Quantum Max Cut on a tree with 10 vertices

On 10 qubits, hᵢⱼ = (1 − SWAPᵢⱼ)/2 projects on a singlet. Bound the top eigenvalue λ of Σ hᵢⱼ over the 9 edges 1–2, 2–3, 2–9, 3–4, 5–6, 6–7, 7–8, 8–9, 9–10.

Bounds are rounded outwards (lower ones down, upper ones up). Percentages come from the printed bounds, and the share of λ that the matching achieves is rounded down.

Any state's score bounds λ from below. A maximum cut, {1,3,5,7,9} | {2,4,6,8,10}, takes every edge, and scores 9/2 as a product state. Singlets on the matching 1–2, 3–4, 5–6, 7–8, 9–10 leave 1/4 on the other edges, and score 5 + 4/4 = 6.

From above, a star of d edges has Σh ≤ (d+1)/2, so the positive parts of 2⟨h⟩ − 1 form a fractional matching. Its dual, yᵢ + yⱼ ≥ 1 with y = 1 on {1,3,5,7,9} (0 elsewhere), gives λ ≤ (9 + 5)/2 = 7.

Squares of Hermitian operators are nonnegative, and expand by h² = h and {hᵢⱼ, hᵢₖ} = (hᵢⱼ + hᵢₖ − hⱼₖ)/2.
  (10 − 8h₁,₂ − 3(h₂,₃ + h₂,₉))² = 100 − 72h₁,₂ − 34.5(h₂,₃ + h₂,₉) − 12(h₁,₃ + h₁,₉) − 4.5h₃,₉, weight 12
  (8 − 3h₂,₃ − 7h₃,₄)² = 64 − 28.5h₂,₃ − 52.5h₃,₄ − 10.5h₂,₄, weight 16
  (5 − 4h₅,₆ − 2h₆,₇)² = 25 − 20h₅,₆ − 12h₆,₇ − 4h₅,₇, weight 43
  (4 − 2h₆,₇ − 3h₇,₈)² = 16 − 9h₆,₇ − 12h₇,₈ − 3h₆,₈, weight 39
  (4 − 3h₇,₈ − 2h₈,₉)² = 16 − 12h₇,₈ − 9h₈,₉ − 3h₇,₉, weight 33
  (10 − 3h₂,₉ − 4h₈,₉ − 7h₉,₁₀)² = 100 − 34.5h₂,₉ − 44h₈,₉ − 66.5h₉,₁₀ − 6h₂,₈ − 10.5h₂,₁₀ − 14h₈,₁₀, weight 13
The weighted sum is ≥ 0, with constant 12×100 + 16×64 + 43×25 + 39×16 + 33×16 + 13×100 = 5751. Dropping non-edges, each coefficient of −h should reach 867:
  1–2: 12×72 = 864, short by 3
  2–3: 12×34.5 + 16×28.5 = 870
  2–9: 12×34.5 + 13×34.5 = 862.5, short by 4.5
  3–4: 16×52.5 = 840, short by 27
  5–6: 43×20 = 860, short by 7
  6–7: 43×12 + 39×9 = 867
  7–8: 39×12 + 33×12 = 864, short by 3
  8–9: 33×9 + 13×44 = 869
  9–10: 13×66.5 = 864.5, short by 2.5
Since h ≤ 1, λ ≤ (5751 + 47)/867 < 6.6875.

Diagonalization certifies 6.46124 ≤ λ ≤ 6.46125. Measured from the lower end, the stars are 8.3% off and these squares 3.5%. At level k of a hierarchy, a semidefinite program finds the best sum of squares of degree-k polynomials in Paulis or swaps:
  Pauli level 1 (45 moments): λ ≤ 9.0001, 39% off
  swap level 1 (675 moments, 0.2 s): λ ≤ 6.4722, 0.17% off
  Pauli level 2 (675 moments, 0.4 s): λ ≤ 6.46209, 0.013% off
  swap level 1 plus products of two edges (1149 moments, 0.8 s): λ ≤ 6.46125, <0.001% off

Uncertified ⟨h⟩ at swap level 1 (in brackets, the top eigenstate): 0.88 (0.89) on 1–2, 0.49 (0.49) on 2–3, 0.48 (0.47) on 2–9, 0.93 (0.94) on 3–4, 0.91 (0.92) on 5–6, 0.53 (0.52) on 6–7, 0.86 (0.86) on 7–8, 0.52 (0.51) on 8–9, 0.86 (0.87) on 9–10.

Total spin 5 scores 0. For each lower total spin S, the top eigenvalue, and its bound from swap level 1 with ⟨hS²⟩ = S(S+1)⟨h⟩ imposed:
  S = 4, irrep [9,1], dimension 10 − 1 = 9: 2.349; bound 2.349
  S = 3, irrep [8,2], dimension 45 − 10 = 35: 4.072; bound 4.184
  S = 2, irrep [7,3], dimension 120 − 45 = 75: 5.348; bound 5.530
  S = 1, irrep [6,4], dimension 210 − 120 = 90: 6.010; bound 6.223
  S = 0, irrep [5,5], dimension 252 − 210 = 42: 6.461; bound 6.472
Only S = 0 has a bound reaching λ.

By the printed squares alone, the matching achieves 6/6.6875 ≥ 89.7% of λ.